CO¹²⁺ at a bond length of 0.24: a lower bound from the local energy of a Jastrow function, built term by term from a shortlist

Two electrons move around these fixed nuclei, with positions (x, y, z) in bohr:
  1: charge 8 at (0, 0, −0.071)
  2: charge 6 at (0, 0, 0.169)
E is the ground-state energy. In atomic units, without the constant repulsion between the nuclei, H = −∇²/2 + V, where ∇ acts on the coordinates of both electrons, u is the distance between them, and V is 1/u plus the sum over electrons and nuclei of −(charge)/(distance). Write Δ for ∇².
A variational calculation with many Gaussians gives −113.730, a little above E (computed). The task is to prove a lower bound without a basis set.

Terms that are alike share a coefficient, and are written as sums:
  Σ is over all the nuclei
  Σ_A is over nucleus 1
  Σ_B is over nucleus 2
  Σ_K is over the pair (1, 2), 0.24 apart
Inside a sum, a is an electron's distance from the first nucleus and b from the second. So |∇a| = 1 and Δa = 2/a, and c = ∇a·∇b is the cosine of the angle between the directions to the two nuclei. Also r² = x² + y² + z². A term for one electron stands for its sum over both.
Terms for both electrons depend on u and, inside a sum, on the electrons' distances a₁ and a₂ from the nucleus, on Hylleraas's coordinates s = a₁ + a₂ and t = a₁ − a₂, and on the scalar product h of their positions measured from it. In those terms p = a₁a₂, and c is instead h/p, the cosine of the angle between the electrons. Then
  |∇s|² = 2, |∇t|² = 2, |∇u|² = 2, |∇h|² = (s² + t²)/2, ∇s·∇t = 0, ∇s·∇u = s(1 − c)/u, ∇s·∇h = sc, ∇t·∇u = t(1 + c)/u, ∇t·∇h = −tc, ∇u·∇h = −u, Δs = 2s/p, Δt = −2t/p, Δu = 4/u, Δh = 0.
They may also use w = z/(0.03 + r²), with a subscript for the electron.

The local energy of φ = exp(−S) is
  W = Hφ/φ = V + ΔS/2 − |∇S|²/2.
For any state ψ, integration by parts gives ⟨ψ|H − W|ψ⟩ = ∫|∇ψ − ψ∇φ/φ|²/2 ≥ 0, so E ≥ inf W (Barta's inequality). Here S must be finite inside the region. It may have cusps, but no kink across a surface, which would add a delta function to W. W is concave in the coefficients of S, so optimizing them is a convex problem with one constraint for each configuration, and only a few constraints are active. Adding a multiple of f to S changes W at the rate Δf/2 − ∇S·∇f. It can raise the best bound by at most its coefficient times the sum of these rates, weighted by the active constraints' Lagrange multipliers. Limits are for ε → 0⁺. Where W diverges, the constraint is that its leading coefficient is not negative, and the rates are those of that coefficient. The rates use the printed coefficients. Multipliers and optimized values are only computed. The multipliers add up to 1, apart from those where W diverges, and negligible ones are left out. “Proved” means that W ≥ the bound was verified for all configurations by interval arithmetic on boxes, with 1/r as a coordinate far away, and with each pole bounded through its coefficient. In six dimensions that is costly, so only the last S is proved. To keep it affordable, the optimization holds the coefficient of each pole at a nucleus above 0.096, and that of 1/u above 0.15. The proved bound is rounded down, and the gaps and the final percentage come from the printed energies.

Start with S = α Σ_A(a) + β Σ_B(a), a product of orbitals on all the nuclei. W's poles at the nuclei must not be negative, so α ≥ 8 and β ≥ 6. But far away all the ∇a are parallel, so |∇S|² tends to at least 392, and the best bound is only −196. S needs each cusp only near its own nucleus.

The first new term comes from a scan of logarithms and reciprocals of sums over the nuclei, with constants sized from the charges and the variational calculation. Every candidate in turn is added, with all the coefficients roughly optimized, and one is picked by how much of the gap to the computed E it closes, with a penalty for its length. The other candidates shown are sampled afterwards, favouring those that gain, but leaving out any that beat it or nearly tie.

Round 1. About 70 candidates are tried for a term γf, including these:
  f = ln(Σ(1/(0.5 + a)⁴)), for which, with m for the sum, ∇m = Σ((−4/(0.5 + a)⁵)∇a), Δm = Σ(20/(0.5 + a)⁶ − 8/(a(0.5 + a)⁵)) and Δf = Δm/m − |∇m|²/m².
  f = ln(2 Σ_A(exp(−4a)) + Σ_B(exp(−4a))).
  f = ln(Σ(1/(0.3 + a)⁴)), for which, with m for the sum, ∇m = Σ((−4/(0.3 + a)⁵)∇a), Δm = Σ(20/(0.3 + a)⁶ − 8/(a(0.3 + a)⁵)) and Δf = Δm/m − |∇m|²/m².
  f = ln(Σ(exp(−8a))), for which, with m for the sum, ∇m = Σ((−8 exp(−8a))∇a), Δm = Σ((64 − 16/a) exp(−8a)) and Δf = Δm/m − |∇m|²/m².
With all the coefficients optimized again:
  f | best γ | bound
  ln(Σ(1/(0.5 + a)⁴)) | −1.0 | −128
  ln(2 Σ_A(exp(−4a)) + Σ_B(exp(−4a))) | −2.9 | −118
  ln(Σ(1/(0.3 + a)⁴)) | −0.55 | −132
  ln(Σ(exp(−8a))) | −0.72 | −120
Keep ln(2 Σ_A(exp(−4a)) + Σ_B(exp(−4a))), so that S = α Σ_A(a) + β Σ_B(a) + γ ln(2 Σ_A(exp(−4a)) + Σ_B(exp(−4a))).
Refined further, the optimum has γ ≈ −2.88, β ≈ −0.171 and α ≈ −1.52, and before rounding gives inf W ≈ −118.2 (computed), which leaves a gap of 4.5 to the computed E.
At the optimum, the active constraint is:
  (1) electron 1 at (0.089, 0.001, −0.074), 0.089 from nucleus 1; electron 2 at (−0.124, 0, 0.155), 0.12 from nucleus 2; u ≈ 0.31: multiplier 1

Later terms often gain nothing until others are there, so a larger search, which is not shown, first makes a shortlist. From about 240 simple terms, sized in the same way, it adds many to S, picking each to reduce the mean square of W's shortfall below a goal near the computed E. It then drops the least useful of them until eight are left, and repeats the adding and dropping twice more.
The later rounds go back to the S of round 1, and only decide in what order to add these terms, and when to stop. Each optimizes roughly with every unused one, then fully with the three that look best, and keeps the best of those. Their pairs are tried too, and the best pair is kept instead if it does clearly better and none of the three gains much alone. Only then are the pairs shown, without near-ties. A few other terms are drawn at random for comparison. They are never kept, and are left out if they nearly tie with the best of the three, or beat it.

Round 2. The shortlist has eight candidates for a term δf, and these look best:
  f = u, Δf = 4/u.
  f = ln(Σ(a)), for which, with m for the sum, ∇m = Σ((1)∇a), Δm = Σ(2/a) and Δf = Δm/m − |∇m|²/m².
  f = 1/Σ(a), for which, with m for the sum, ∇m = Σ((1)∇a), Δm = Σ(2/a) and Δf = 2|∇m|²/m³ − Δm/m².
Others, for comparison:
  f = 1/(1/200 + r²), Δf = 8r²/(1/200 + r²)³ − 6/(1/200 + r²)².
  f = Σ_B(1/(0.05 + a²)), Δf = Σ_B(8a²/(0.05 + a²)³ − 6/(0.05 + a²)²).
  f = Σ_A(u²/(0.5 + s + u)²), Δf = Σ_A(12/(0.5 + s + u)² − 8s(1 − c)/(0.5 + s + u)³ − 24u/(0.5 + s + u)³ − 4su²/(p(0.5 + s + u)³) + 12su(1 − c)/(0.5 + s + u)⁴ + 24u²/(0.5 + s + u)⁴).
  f = ln(Σ(1/(0.5 + a)²)), for which, with m for the sum, ∇m = Σ((−2/(0.5 + a)³)∇a), Δm = Σ(6/(0.5 + a)⁴ − 4/(a(0.5 + a)³)) and Δf = Δm/m − |∇m|²/m².
With all the coefficients optimized again:
  f | rate at (1) | best δ | bound
  u | −8.6 | −0.096 | −117.4
  ln(Σ(a)) | −21 | −0.082 | −116.8
  1/Σ(a) | 110 | 0.012 | −117.1
  1/(1/200 + r²) | 6900 | 0.000031 | −118.0
  Σ_B(1/(0.05 + a²)) | 63 | 0.0033 | −118.1
  Σ_A(u²/(0.5 + s + u)²) | −3.2 | −0.26 | −117.5
  ln(Σ(1/(0.5 + a)²)) | 3.6 | 0.27 | −117.5
Keep ln(Σ(a)), so that S = α Σ_A(a) + β Σ_B(a) + γ ln(2 Σ_A(exp(−4a)) + Σ_B(exp(−4a))) + δ ln(Σ(a)).
Refined further, the optimum has δ ≈ −0.0809, γ ≈ −2.82, β ≈ 0.0499 and α ≈ −1.03, and before rounding gives inf W ≈ −116.8 (computed), which leaves a gap of 3.1.
At the optimum, the active constraints are:
  (1) electron 1 at (−0.132, 0.001, 0.182), 0.13 from nucleus 2; electron 2 at (0.134, 0, −0.063), 0.13 from nucleus 1; u ≈ 0.36: multiplier 0.76
  (2) electron 1 at (−0.009, 0, −0.024), 0.048 from nucleus 1; electron 2 at (0.169, 0, 0.251), 0.19 from nucleus 2; u ≈ 0.33: multiplier 0.24
  (3) electron 1 at (ε, 0, −0.071), on nucleus 1; electron 2 at (0.68, 0, −0.27), 0.71 from nucleus 1; u ≈ 0.71: εW → α − 3.36γ + 4.17δ − 8 (to three digits), multiplier 1.5
  (4) electron 1 at (ε, 0, 0.169), on nucleus 2; electron 2 at (0.06, 0, −0.05), 0.064 from nucleus 1; u ≈ 0.23: εW → β − 2.27γ + 4.17δ − 6 (to three digits), multiplier 0.07

Round 3. The shortlist has seven candidates for a term ηf, and these look best:
  f = Σ_A(h/(0.3 + s)), Δf = Σ_A(−2hs/(p(0.3 + s)²) − 2sc/(0.3 + s)² + 4h/(0.3 + s)³).
  f = ln(Σ(exp(−15a))), for which, with m for the sum, ∇m = Σ((−15 exp(−15a))∇a), Δm = Σ((225 − 30/a) exp(−15a)) and Δf = Δm/m − |∇m|²/m².
  f = u.
Others, for comparison:
  f = Σ_A(1/(0.02 + a²)), Δf = Σ_A(8a²/(0.02 + a²)³ − 6/(0.02 + a²)²).
  f = Σ_A(h²/(0.5 + s)⁴), Δf = Σ_A((s² + t²)/(0.5 + s)⁴ − 8h²s/(p(0.5 + s)⁵) − 16hsc/(0.5 + s)⁵ + 40h²/(0.5 + s)⁶).
With all the coefficients optimized again:
  f | rates at (1), (2), (3), (4) | weighted sum | best η | bound
  Σ_A(h/(0.3 + s)) | 3.6, −3.1, 0, 0 | 2.0 | 0.13 | −116.6
  ln(Σ(exp(−15a))) | 49, −120, −15, −15 | −15 | −0.0080 | −116.7
  u | −11, 0.42, 0, 0 | −8.3 | −0.086 | −116.2
  Σ_A(1/(0.02 + a²)) | 1270, −3880, 0, 0 | 34 | no gain (meaning under about 1% of what is left to gain)
  Σ_A(h²/(0.5 + s)⁴) | 0.012, 0.070, 0, 0 | 0.026 | no gain
Keep u, so that S = α Σ_A(a) + β Σ_B(a) + γ ln(2 Σ_A(exp(−4a)) + Σ_B(exp(−4a))) + δ ln(Σ(a)) + ηu.
Refined further, the optimum has η ≈ −0.0854, δ ≈ −0.0765, γ ≈ −2.79, β ≈ 0.119 and α ≈ −0.939, and before rounding gives inf W ≈ −116.2 (computed), which leaves a gap of 2.5.
At the optimum, the active constraints are:
  (1) electron 1 at (0.092, 0.001, −0.062), 0.092 from nucleus 1; electron 2 at (0.139, 0, 0.233), 0.15 from nucleus 2; u ≈ 0.30: multiplier 0.64
  (2) electron 1 at (0.015, 0, −0.024), 0.049 from nucleus 1; electron 2 at (0.148, 0, 0.246), 0.17 from nucleus 2; u ≈ 0.30: multiplier 0.28
  (3) electron 1 at (−0.01, 0.12, −0.07), 0.12 from nucleus 1; electron 2 at (0.13, 0, 0.21), 0.14 from nucleus 2; u ≈ 0.34: multiplier 0.08

Round 4. The shortlist has six candidates for a term ζf, and these look best:
  f = ln(Σ(exp(−15a))).
  f = Σ_A(t²/(0.2 + u)²), Δf = Σ_A(4/(0.2 + u)² − 4t²/(p(0.2 + u)²) − 8t²(2 + c)/(u(0.2 + u)³) + 12t²/(0.2 + u)⁴).
  f = Σ_A(h/(0.3 + s)).
Others, for comparison:
  f = ln(0.2 Σ_A(exp(−8a)) + Σ_B(exp(−8a))).
  f = Σ(ln(0.3 + s)), Δf = Σ(2s/(p(0.3 + s)) − 2/(0.3 + s)²).
  f = Σ_B(t²/(0.2 + u)), Δf = Σ_B(4/(0.2 + u) − 4t²/(p(0.2 + u)) − 4t²(2 + c)/(u(0.2 + u)²) + 4t²/(0.2 + u)³).
With all the coefficients optimized again:
  f | rates at (1), (2), (3) | weighted sum | best ζ | bound
  ln(Σ(exp(−15a))) | 21, −120, 44 | −17 | −0.019 | −115.97
  Σ_A(t²/(0.2 + u)²) | −11, −57, 4.0 | −23 | −0.028 | −115.85
  Σ_A(h/(0.3 + s)) | −2.3, −4.4, 0.97 | −2.6 | −0.46 | −115.49
  ln(0.2 Σ_A(exp(−8a)) + Σ_B(exp(−8a))) | 25, −39, 30 | 7.5 | 0.043 | −115.99
  Σ(ln(0.3 + s)) | −12, 19, −15 | −3.6 | −0.029 | −116.13
  Σ_B(t²/(0.2 + u)) | 4.7, 5.4, 3.7 | 4.8 | 0.037 | −116.07
Keep Σ_A(h/(0.3 + s)), so that S = α Σ_A(a) + β Σ_B(a) + γ ln(2 Σ_A(exp(−4a)) + Σ_B(exp(−4a))) + δ ln(Σ(a)) + ηu + ζ Σ_A(h/(0.3 + s)).
Refined further, the optimum has ζ ≈ −0.456, η ≈ −0.357, δ ≈ −0.088, γ ≈ −2.77, β ≈ 0.269 and α ≈ −0.843, and before rounding gives inf W ≈ −115.5 (computed), which leaves a gap of 1.8.
At the optimum, the active constraints are:
  (1) electron 1 at (0.1, 0, −0.07), 0.10 from nucleus 1; electron 2 at (0.16, 0, 0.16), 0.16 from nucleus 2; u ≈ 0.24: multiplier 0.45
  (2) electron 1 at (−0.1, 0, −0.14), 0.12 from nucleus 1; electron 2 at (0.16, 0, 0.17), 0.16 from nucleus 2; u ≈ 0.40: multiplier 0.37
  (3) electron 1 at (0, 0, −0.03), 0.041 from nucleus 1; electron 2 at (0, 0, 0.12), 0.049 from nucleus 2; u ≈ 0.15: multiplier 0.13
  (4) electron 1 at (0.11, 0, −0.08), 0.11 from nucleus 1; electron 2 at (0.3, 0, −0.06), 0.30 from nucleus 1; u ≈ 0.19: multiplier 0.05
  (5) electron 1 at (ε, 0, −0.071), on nucleus 1; electron 2 at (0.02, 0, 0.08), 0.091 from nucleus 2; u ≈ 0.15: εW → α − 3.36γ + 4.17δ − 8 (to three digits), multiplier 0.66

Round 5. The shortlist has five candidates for a term κf, and these look best:
  f = 1/Σ(a).
  f = (w₁ − w₂)²/(0.2 + u).
  f = ln(Σ(exp(−15a))).
Others, for comparison:
  f = Σ_B(t²/(0.3 + s + u)²), Δf = Σ_B(4/(0.3 + s + u)² − 4t²/(p(0.3 + s + u)²) − 8t²(2 + c)/(u(0.3 + s + u)³) − 4st²/(p(0.3 + s + u)³) + 12st²(1 − c)/(u(0.3 + s + u)⁴) + 24t²/(0.3 + s + u)⁴).
  f = Σ(u²/(0.5 + s)²), Δf = Σ(12/(0.5 + s)² − 8s(1 − c)/(0.5 + s)³ − 4su²/(p(0.5 + s)³) + 12u²/(0.5 + s)⁴).
With all the coefficients optimized again:
  f | rates at (1), (2), (3), (4), (5) | weighted sum | best κ | bound
  1/Σ(a) | 120, 130, −960, 110, −17 | −28 | −0.0096 | −115.33
  (w₁ − w₂)²/(0.2 + u) | −1600, −470, −5300, 100, 0 | −1600 | −0.00016 | −115.40
  ln(Σ(exp(−15a))) | 30, 61, −470, 110, −15 | −29 | −0.016 | −115.22
  Σ_B(t²/(0.3 + s + u)²) | 2.13, 1.35, −10.5, 0.780, 0 | 0.13 | no gain
  Σ(u²/(0.5 + s)²) | 8.5, −18, 24, 13, −0.17 | 0.82 | no gain
Keep ln(Σ(exp(−15a))), so that S = α Σ_A(a) + β Σ_B(a) + γ ln(2 Σ_A(exp(−4a)) + Σ_B(exp(−4a))) + δ ln(Σ(a)) + ηu + ζ Σ_A(h/(0.3 + s)) + κ ln(Σ(exp(−15a))).
Refined further, the optimum has κ ≈ −0.0161, ζ ≈ −0.439, η ≈ −0.343, δ ≈ −0.0842, γ ≈ −2.6, β ≈ 0.33 and α ≈ −0.505, and before rounding gives inf W ≈ −115.23 (computed), which leaves a gap of 1.5.
At the optimum, the active constraints are:
  (1) electron 1 at (−0.15, 0, −0.09), 0.15 from nucleus 1; electron 2 at (0.18, 0, 0.04), 0.21 from nucleus 1; u ≈ 0.35: multiplier 0.45
  (2) electron 1 at (0.1, 0, −0.05), 0.10 from nucleus 1; electron 2 at (0.23, 0, 0.09), 0.24 from nucleus 2; u ≈ 0.19: multiplier 0.34
  (3) electron 1 at (0.11, 0, −0.04), 0.11 from nucleus 1; electron 2 at (0.15, 0, 0.17), 0.15 from nucleus 2; u ≈ 0.21: multiplier 0.14
  (4) electron 1 at (0, 0, 0.13), 0.039 from nucleus 2; electron 2 at (0, 0, −0.01), 0.061 from nucleus 1; u ≈ 0.14: multiplier 0.07
  (5) electron 1 at (ε, 0, −0.071), on nucleus 1; electron 2 at (0.02, 0, 0.08), 0.091 from nucleus 2; u ≈ 0.15: εW → α − 3.36γ + 4.17δ − 14.6κ − 8 (to three digits), multiplier 2.5
  (6) electron 1 at (ε, 0, 0.169), on nucleus 2; electron 2 at (0.06, 0, −0.16), 0.11 from nucleus 1; u ≈ 0.33: εW → β − 2.27γ + 4.17δ − 14.6κ − 6 (to three digits), multiplier 1.1

Round 6. The shortlist has four candidates for a term νf, and these look best:
  f = 1/Σ(a).
  f = Σ_A(t²/(0.2 + u)²).
  f = Σ_K(1/(0.005 + ab)), Δf = Σ_K(−2a/(b(0.005 + ab)²) − 2b/(a(0.005 + ab)²) − 2c/(0.005 + ab)² + 2a²/(0.005 + ab)³ + 2b²/(0.005 + ab)³ + 4abc/(0.005 + ab)³).
Others, for comparison:
  f = Σ(t²/(0.3 + s)³), Δf = Σ(4/(0.3 + s)³ − 4t²/(p(0.3 + s)³) − 6st²/(p(0.3 + s)⁴) + 24t²/(0.3 + s)⁵).
  f = √(0.02 + r²), Δf = 3/√(0.02 + r²) − r²/((0.02 + r²)√(0.02 + r²)).
  f = ln(0.02 + r²), Δf = 6/(0.02 + r²) − 4r²/(0.02 + r²)².
  f = Σ_A(ln(0.05 + a)), Δf = Σ_A(2/(a(0.05 + a)) − 1/(0.05 + a)²).
With all the coefficients optimized again:
  f | rates at (1), (2), (3), (4), (5), (6) | weighted sum | best ν | bound
  1/Σ(a) | 120, 97, 110, −910, −17, −17 | −23 | −0.015 | −115.05
  Σ_A(t²/(0.2 + u)²) | 7.0, −24, −9.2, −36, −2.5, 0 | −15 | −0.0095 | −115.18
  Σ_K(1/(0.005 + ab)) | 2700, 3200, 3600, −16000, −9600, −9600 | −33000 | −0.0000067 | −115.07
  Σ(t²/(0.3 + s)³) | 11, 7.4, 12, −39, −5.0, −4.7 | −11 | no gain
  √(0.02 + r²) | −3.05, −1.16, −0.430, 18.3, 0, 0 | −0.55 | −0.13 | −115.19
  ln(0.02 + r²) | −50, −20, −18, 220, 0, 0 | −16 | −0.0074 | −115.14
  Σ_A(ln(0.05 + a)) | −42, −29, −30, 79, 20, 0 | 23 | 0.0033 | −115.19
Keep 1/Σ(a), so that S = α Σ_A(a) + β Σ_B(a) + γ ln(2 Σ_A(exp(−4a)) + Σ_B(exp(−4a))) + δ ln(Σ(a)) + ηu + ζ Σ_A(h/(0.3 + s)) + κ ln(Σ(exp(−15a))) + ν/Σ(a).
Refined further, the optimum has ν ≈ −0.0146, κ ≈ −0.018, ζ ≈ −0.512, η ≈ −0.367, δ ≈ −0.172, γ ≈ −2.56, β ≈ 0.508 and α ≈ −0.282, and before rounding gives inf W ≈ −115.05 (computed), which leaves a gap of 1.3.
At the optimum, the active constraints are:
  (1) electron 1 at (−0.15, 0, −0.16), 0.17 from nucleus 1; electron 2 at (0.14, 0, 0.05), 0.18 from nucleus 2; u ≈ 0.36: multiplier 0.456
  (2) electron 1 at (0.12, 0, −0.04), 0.12 from nucleus 1; electron 2 at (0.32, 0, 0.03), 0.34 from nucleus 1; u ≈ 0.21: multiplier 0.28
  (3) electron 1 at (0.063, 0, 0.146), 0.067 from nucleus 2; electron 2 at (0.075, 0, −0.03), 0.085 from nucleus 1; u ≈ 0.18: multiplier 0.26
  (4) electron 1 at (0.08, 0, 0.15), 0.082 from nucleus 2; electron 2 at (−0.04, 0, −0.19), 0.13 from nucleus 1; u ≈ 0.36: multiplier 0.004
  (5) electron 1 at (ε, 0, −0.071), on nucleus 1; electron 2 at (0.08, 0, 0.11), 0.099 from nucleus 2; u ≈ 0.20: εW → α − 3.36γ + 4.17δ − 14.6κ − 17.4ν − 8 (to three digits), multiplier 2.7
  (6) electron 1 at (ε, 0, 0.169), on nucleus 2; electron 2 at (0.06, 0, −0.16), 0.11 from nucleus 1; u ≈ 0.33: εW → β − 2.27γ + 4.17δ − 14.6κ − 17.4ν − 6 (to three digits), multiplier 0.47

Round 7. The shortlist has three candidates for a term τf:
  f = Σ_A(t²/(0.2 + u)²).
  f = Σ_K(1/(0.005 + ab)).
  f = (w₁ − w₂)²/(0.2 + u).
Others, for comparison:
  f = ln(5 Σ_A(exp(−15a)) + Σ_B(exp(−15a))).
  f = Σ(t⁴/(0.5 + s)⁴), Δf = Σ(24t²/(0.5 + s)⁴ − 8t⁴/(p(0.5 + s)⁴) − 8st⁴/(p(0.5 + s)⁵) + 40t⁴/(0.5 + s)⁶).
  f = ln(0.02 + r²).
With all the coefficients optimized again:
  f | rates at (1), (2), (3), (4), (5), (6) | weighted sum | best τ | bound
  Σ_A(t²/(0.2 + u)²) | 6.6, −29, −10, 9.2, −2.5, 0 | −14 | −0.010 | −115.01
  Σ_K(1/(0.005 + ab)) | 2400, 2400, 2900, 4100, −9600, −9600 | −28000 | −0.0000056 | −114.95
  (w₁ − w₂)²/(0.2 + u) | 220, 820, −2800, −2400, 0, 0 | −410 | no gain
  ln(5 Σ_A(exp(−15a)) + Σ_B(exp(−15a))) | 97.6, 104, −113, 13.7, −14.9, −13.2 | −2.1 | no gain
  Σ(t⁴/(0.5 + s)⁴) | 0.23, 0.57, 0.88, 0.19, −0.17, −0.43 | −0.17 | no gain
  ln(0.02 + r²) | −44, −37, 66, −39, 0, 0 | −13 | −0.0050 | −115.01
Some pairs, as τf + ξg:
  f | g | best τ, ξ | bound
  Σ_K(1/(0.005 + ab)) | (w₁ − w₂)²/(0.2 + u) | −0.0000081, −0.000088 | −114.91
  Σ_A(t²/(0.2 + u)²) | (w₁ − w₂)²/(0.2 + u) | −0.017, −0.00012 | −114.97
  Σ_K(1/(0.005 + ab)) | Σ_A(t²/(0.2 + u)²) | −0.0000081, −0.016 | −114.85
Keep Σ_K(1/(0.005 + ab)) and Σ_A(t²/(0.2 + u)²), so that S = α Σ_A(a) + β Σ_B(a) + γ ln(2 Σ_A(exp(−4a)) + Σ_B(exp(−4a))) + δ ln(Σ(a)) + ηu + ζ Σ_A(h/(0.3 + s)) + κ ln(Σ(exp(−15a))) + ν/Σ(a) + τ Σ_K(1/(0.005 + ab)) + ξ Σ_A(t²/(0.2 + u)²).
Refined further, the optimum has ξ ≈ −0.0159, τ ≈ −0.000008, ν ≈ −0.00912, κ ≈ −0.0198, ζ ≈ −0.371, η ≈ −0.326, δ ≈ −0.148, γ ≈ −2.53, β ≈ 0.53 and α ≈ −0.291, and before rounding gives inf W ≈ −114.85 (computed), which leaves a gap of 1.1.
At the optimum, the active constraints are:
  (1) electron 1 at (−0.02, 0, −0.19), 0.12 from nucleus 1; electron 2 at (0.05, 0, 0.06), 0.12 from nucleus 2; u ≈ 0.26: multiplier 0.39
  (2) electron 1 at (0.063, 0, 0.143), 0.068 from nucleus 2; electron 2 at (0.089, 0, −0.112), 0.098 from nucleus 1; u ≈ 0.26: multiplier 0.32
  (3) electron 1 at (0.11, 0, −0.08), 0.11 from nucleus 1; electron 2 at (0.36, 0, 0.02), 0.37 from nucleus 1; u ≈ 0.27: multiplier 0.29
  (4) electron 1 at (ε, 0, −0.071), on nucleus 1; electron 2 at (0.6/ε, 0, −0.8/ε), far away: εW → α − 3.36γ + 4.17δ − 14.6κ − 17.4ν − 9600τ − 8 (to three digits), multiplier 0.27

Round 8. The shortlist has one candidate for a term θf:
  f = (w₁ − w₂)²/(0.2 + u).
Others, for comparison:
  f = Σ_A(u²/(0.5 + s + u)²).
  f = Σ(u³/(0.1 + s)³), Δf = Σ(24u/(0.1 + s)³ − 18su(1 − c)/(0.1 + s)⁴ − 6su³/(p(0.1 + s)⁴) + 24u³/(0.1 + s)⁵).
With all the coefficients optimized again:
  f | rates at (1), (2), (3), (4) | weighted sum | best θ | bound
  (w₁ − w₂)²/(0.2 + u) | −5200, −5400, −240, 0 | −3800 | −0.00015 | −114.51
  Σ_A(u²/(0.5 + s + u)²) | −2.6, −0.11, 2.5, 0 | −0.32 | −0.19 | −114.81
  Σ(u³/(0.1 + s)³) | −28, 20, 28, 0 | 3.6 | 0.0066 | −114.83
Keep (w₁ − w₂)²/(0.2 + u), so that S = α Σ_A(a) + β Σ_B(a) + γ ln(2 Σ_A(exp(−4a)) + Σ_B(exp(−4a))) + δ ln(Σ(a)) + ηu + ζ Σ_A(h/(0.3 + s)) + κ ln(Σ(exp(−15a))) + ν/Σ(a) + τ Σ_K(1/(0.005 + ab)) + ξ Σ_A(t²/(0.2 + u)²) + θ(w₁ − w₂)²/(0.2 + u).
Refined further, the optimum has θ ≈ −0.000152, ξ ≈ −0.0284, τ ≈ −0.0000208, ν ≈ −0.00876, κ ≈ −0.0198, ζ ≈ −0.324, η ≈ −0.324, δ ≈ −0.153, γ ≈ −2.5, β ≈ 0.585 and α ≈ −0.273, and before rounding gives inf W ≈ −114.51 (computed), which leaves a gap of 0.78.

With the coefficients rounded one at a time, optimizing the rest again, and with room left for the interval arithmetic,
  S = −0.277 Σ_A(a) + 0.59 Σ_B(a) − 2.506 ln(2 Σ_A(exp(−4a)) + Σ_B(exp(−4a))) − 0.155 ln(Σ(a)) − 0.33u − 0.33 Σ_A(h/(0.3 + s)) − 0.02 ln(Σ(exp(−15a))) − 0.009/Σ(a) − 0.00002 Σ_K(1/(0.005 + ab)) − 0.03 Σ_A(t²/(0.2 + u)²) − 0.00015(w₁ − w₂)²/(0.2 + u)
is proved to give E ≥ −114.58. Without the electrons' repulsion the energy would be −118.85 (computed), so the bound recovers about 83% of what the repulsion adds.